Two-electron density-matrix bounds for H₂BNH₂⁺, (5e, 6o)

The model geometry is C2, with these bond lengths in Å: B–N 1.45; B–H1, B–H2 1.21; N–H3, N–H4 1.03. Angles: H1–B–N 119°, H3–N–B 123°. Dihedrals: H1–B–N–H3 99°, H2–B–N–H3 −81°. H is the Coulomb Hamiltonian of 5 electrons in the 6 natural orbitals of a ²B CASSCF/cc-pVDZ solution, with 5 inner orbitals (4 a, 1 b) kept full. This finite model is defined by its integrals in double precision, and its lower bounds say nothing about the continuum.

Orbitals (C2 labels; main atomic weights):
1 (b): σ(B–H); B 2p 53%, H1/H2 1s 39%
2 (a): σ(B–H); H1/H2 1s 47%, B 2s 35%
3 (b): N 2p
4 (a): σ*(B–H); H1/H2 1s 49%, B 2s 40%
5 (b): σ*(B–H); H1/H2 1s 52%, B 2p 44%
6 (b): B 2p

The determinant Φ with occupations |221000⟩ and unpaired spins up lies at −81.1569 hartree. E is H's lowest doublet eigenvalue, in millihartree (mEh) from there, and −E will be called the correlation energy. How closely does each positivity condition bound E, and what does it forbid?

Energy bounds are rounded outwards (lower ones down, upper ones up). The gaps and percentages that follow come from the printed numbers, and are rounded down where marked ≥.

⟨H⟩ is linear in the one- and two-electron density matrices (the moments), so its minimum under conditions that every state obeys is a lower bound, here certified in interval arithmetic. The minimizing moments are called the optimum. With annihilators a, occupations n = a†a and their total N, ⟨B†B⟩ ≥ 0 for any linear combination B of monomials aa (D), a†a† (Q) or a†a (G). For aaa (T1) or a†aa (T2), the three-electron terms cancel in ⟨B†B + BB†⟩ ≥ 0. With S_z = S = 1/2, the sum rules are ⟨X(N↑ − 3)⟩ = ⟨X(N↓ − 2)⟩ = ⟨XS₊⟩ = 0 for X = 1 or a†a. They fix 3 ↑↑, 6 ↑↓ and 1 ↓↓ electron pairs, and 3, 12 and 6 hole pairs. The 500 distinct moments fill blocks of these sizes.
operators | A | B
D, Q, ΔS_z = 0 | 20 | 16
D, Q, ΔS_z = ±1 | 7 | 8
G, ΔS_z = 0 | 40 | 32
G, ΔS_z = ±1 | 20 | 16
T1, ΔS_z = ±1/2 | 46 | 44
T1, ΔS_z = ±3/2 | 12 | 8
T2, ΔS_z = ±1/2 | 150 | 156
T2, ΔS_z = ±3/2 | 46 | 44

H couples Φ by V = 133 mEh to a function with occupations |111110⟩ that lies Δ = 2043 above it, so those two alone reach about Δ/2 − √(V² + Δ²/4) = −8.6. Full CI (108 ²B functions) gives a state Ψ with the leading weights |221000⟩ 0.976, |111110⟩ 0.0065, |201002⟩ 0.0039, |021020⟩ 0.0030, |201200⟩ 0.0027, |021200⟩ 0.0018 and occupations 1.979, 1.976, 1.000, 0.018, 0.017, 0.009. Ψ proves E ≤ −35.4588 and is numerically exact, so a lower bound's gap to that is its own slack. Among cheaper upper bounds, CISD (45 functions) gives −35.00, CISDT (88 functions) gives −35.14 and CISDTQ (106 functions) gives −35.4588, with excitations counted by orbital occupations.

In the ladder, Pauli caps each spin orbital at one electron. An eigenvalue is the least value of a condition's mean square over B with coefficients of norm 1, and the last column has those below −10⁻⁵ of the next two conditions, at each optimum.
conditions | E ≥ | gap | gap over −E | seconds | eigenvalues
D | −866 | 830.5412 | 2342% | 0.06 | Q −1.5, G −3.8
D+Pauli | −691 | 655.5412 | 1849% | 0.06 | Q −0.97, G −1.9
DQ | −63.9 | 28.4412 | 80% | 0.07 | G −0.10, T1 −0.052
DG | −39.31 | 3.8512 | 11% | 0.1 | Q −0.0089, T1 −0.0099
DQG | −38.07 | 2.6112 | 7.4% | 0.2 | T1 −0.0029, T2 −0.0052
DQG+T1 | −35.988 | 0.5292 | 1.5% | 0.3 | T2 −0.00070
DQG+T2 | −35.4732 | 0.0144 | 0.041% | 1.6 | –
DQG+T1+T2 | −35.4711 | 0.0123 | 0.035% | 1.8 | –

D alone lets orbital 1 [σ(B–H)] hold 2.46 electrons, and Pauli closes 21% of the D gap.

The D+Pauli optimum violates Q, for example on orbitals 1, 2 [σ(B–H)]. Take B₁ = a†₁↑a†₁↓ and B₂ = a†₂↑a†₂↓.
rounded mean of | Ψ | D+Pauli
B₁†B₁ = (1−n₁↑)(1−n₁↓) = 1 − n₁↑ − n₁↓ + n₁↑n₁↓ | 0.005 | 0.581
B₂†B₂ = (1−n₂↑)(1−n₂↓) = 1 − n₂↑ − n₂↓ + n₂↑n₂↓ | 0.008 | 0.092
B₁†B₂ = a₁↓a₁↑a†₂↑a†₂↓ = a†₂↑a†₂↓a₁↓a₁↑ | 0.005 | −1.244
In the last column the cross term's size exceeds the Cauchy–Schwarz limit √(0.581×0.092) = 0.231. For B = B₁ + B₂, ⟨B†B⟩ = 0.581 + 0.092 − 2×1.244 = −1.815, against 0.023 in Ψ. In all, Q closes 96% of the D+Pauli gap. Imposing this 2×2 block alone gives E ≥ −550, or 22% of the gain from Q. All of Q on these 2 orbitals gives E ≥ −442, or 40% of that gain.

The DQ optimum violates G, for example on orbitals 3 [N 2p] and 6 [B 2p]. For B = a†₃↑a₆↓, B†B = (1−n₃↑)n₆↓ = n₆↓ − n₃↑n₆↓ has the rounded mean 0.000 in Ψ, but −0.011 in that optimum. In all, G closes 91% of the DQ gap. Imposing this inequality alone gives E ≥ −63.4, or 1.9% of the gain from G. All of G on these 2 orbitals gives E ≥ −61.3, or 10% of that gain.

The DG optimum violates Q, for example on orbitals 2 [σ(B–H)], 4 [σ*(B–H)] and 6 [B 2p]. Take B₁ = a†₆↑a†₆↓, B₂ = a†₄↑a†₄↓ and B₃ = a†₂↑a†₂↓.
rounded mean of | Ψ | DG
B₁†B₁ = (1−n₆↑)(1−n₆↓) = 1 − n₆↑ − n₆↓ + n₆↑n₆↓ | 0.9953 | 0.9919
B₂†B₂ = (1−n₄↑)(1−n₄↓) = 1 − n₄↑ − n₄↓ + n₄↑n₄↓ | 0.9869 | 0.9882
B₃†B₃ = (1−n₂↑)(1−n₂↓) = 1 − n₂↑ − n₂↓ + n₂↑n₂↓ | 0.0076 | 0.0096
B₁†B₂ = a₆↓a₆↑a†₄↑a†₄↓ = a†₄↑a†₄↓a₆↓a₆↑ | 0.0040 | 0.0068
B₁†B₃ = a₆↓a₆↑a†₂↑a†₂↓ = a†₂↑a†₂↓a₆↓a₆↑ | −0.0622 | −0.0794
B₂†B₃ = a₄↓a₄↑a†₂↑a†₂↓ = a†₂↑a†₂↓a₄↓a₄↑ | −0.0522 | −0.0668
For B = B₁ + B₂ + 12B₃, the last column gives ⟨B†B⟩ = 0.9919 + 0.9882 + 144×0.0096 + 2×0.0068 − 24×0.0794 − 24×0.0668 = −0.1327, against 0.3390 in Ψ. In all, Q closes 32% of the DG gap. Imposing this 3×3 block alone gives E ≥ −39.28, or 2.4% of the gain from Q. All of Q on these 3 orbitals gives E ≥ −39.28, or 2.4% of that gain.

The DQG optimum violates T1, for example on orbitals 1, 2 [σ(B–H)], 4, 5 [σ*(B–H)] and 6 [B 2p]. Take B₁ = a₆↓a₅↑a₁↑ and B₂ = a₆↓a₄↑a₂↑ (braces are anticommutators).
rounded mean of | Ψ | DQG
{B₁†, B₁} = n₁↑n₅↑n₆↓ + (1−n₁↑)(1−n₅↑)(1−n₆↓) = 1 − n₁↑ − n₅↑ − n₆↓ + n₁↑n₅↑ + n₁↑n₆↓ + n₅↑n₆↓ | 0.0039 | 0.0029
{B₂†, B₂} = n₂↑n₄↑n₆↓ + (1−n₂↑)(1−n₄↑)(1−n₆↓) | 0.0022 | −0.0001
{B₁†, B₂} = [n₆↓ + (1−n₆↓)]a†₁↑a†₅↑a₄↑a₂↑ = a†₁↑a†₅↑a₄↑a₂↑ | −0.0028 | −0.0021
The last column's −0.0001 for B₂ is already impossible, and the cross term makes it worse. For B = B₁ + 2B₂, ⟨B†B + BB†⟩ = 0.0029 − 4×0.0001 − 4×0.0021 = −0.0059, against 0.0015 in Ψ. In all, T1 closes 80% of the DQG gap. Imposing this 2×2 block alone gives E ≥ −37.96, or 5.3% of the gain from T1. All of T1 on these 5 orbitals gives E ≥ −37.240, or 40% of that gain.

The DQG optimum violates T2, for example on orbitals 1, 2 [σ(B–H)] and 4, 5 [σ*(B–H)]. Take B₁ = a†₂↓a₄↓a₁↑ and B₂ = a†₂↓a₅↓a₂↑.
rounded mean of | Ψ | DQG
{B₁†, B₁} = n₁↑(1−n₂↓)n₄↓ + (1−n₁↑)n₂↓(1−n₄↓) = n₂↓ − n₁↑n₂↓ + n₁↑n₄↓ − n₂↓n₄↓ | 0.0071 | 0.0082
{B₂†, B₂} = n₂↑(1−n₂↓)n₅↓ + (1−n₂↑)n₂↓(1−n₅↓) | 0.0033 | 0.0008
{B₁†, B₂} = [(1−n₂↓) + n₂↓]a†₁↑a†₄↓a₅↓a₂↑ = a†₁↑a†₄↓a₅↓a₂↑ | −0.0039 | −0.0043
In the last column the cross term's size exceeds the Cauchy–Schwarz limit √(0.0082×0.0008) = 0.0026. For B = B₁ + 2B₂, ⟨B†B + BB†⟩ = 0.0082 + 4×0.0008 − 4×0.0043 = −0.0058, against 0.0047 in Ψ. In all, T2 closes 99.4% of the DQG gap. Imposing this 2×2 block alone gives E ≥ −38.01, or 2.3% of the gain from T2. All of T2 on these 4 orbitals gives E ≥ −37.299, or 30% of that gain.

The DQG+T1 optimum violates T2, for example on orbitals 1, 2 [σ(B–H)]. For B = a†₂↑a₂↓a₁↓, {B†, B} = n₁↓(1−n₂↑)n₂↓ + (1−n₁↓)n₂↑(1−n₂↓) = n₂↑ − n₁↓n₂↑ + n₁↓n₂↓ − n₂↑n₂↓ has the mean 0.0003 in Ψ, but −0.0002 in that optimum. In all, T2 closes 98% of the DQG+T1 gap. Imposing this inequality alone gives E ≥ −35.983, or 1.0% of the gain from T2. All of T2 on these 2 orbitals gives E ≥ −35.983, or 1.0% of that gain.

The optima's moments, here and above, are uncertified. In this selection, n with no arrow counts both spins, and S is an orbital's spin.
rounded mean of | Ψ | DQG+T1+T2 | DQG+T1 | DQG | DQ
n₁ | 1.979 | 1.979 | 1.977 | 1.974 | 1.951
n₂ | 1.976 | 1.976 | 1.976 | 1.976 | 1.965
n₃ | 1.000 | 1.000 | 1.000 | 1.000 | 0.995
n₄ | 0.018 | 0.018 | 0.018 | 0.019 | 0.027
n₅ | 0.017 | 0.017 | 0.018 | 0.019 | 0.028
n₆ | 0.009 | 0.009 | 0.010 | 0.012 | 0.034
a†₆↑a†₆↓a₂↓a₂↑ | −0.062 | −0.062 | −0.064 | −0.072 | −0.119
a†₅↑a†₅↓a₁↓a₁↑ | −0.054 | −0.055 | −0.058 | −0.064 | −0.101
a†₄↑a†₄↓a₂↓a₂↑ | −0.052 | −0.052 | −0.056 | −0.064 | −0.092
S₁·S₂ | −0.005 | −0.005 | −0.005 | −0.003 | 0.006
S₄·S₅ | −0.005 | −0.005 | −0.005 | −0.004 | 0.002

So −35.4711 ≤ E ≤ −35.4588. CISD provably holds at least 35.00/38.07 ≥ 91.9% of the correlation energy by DQG, and 35.00/35.4711 ≥ 98.6% by DQG+T1+T2.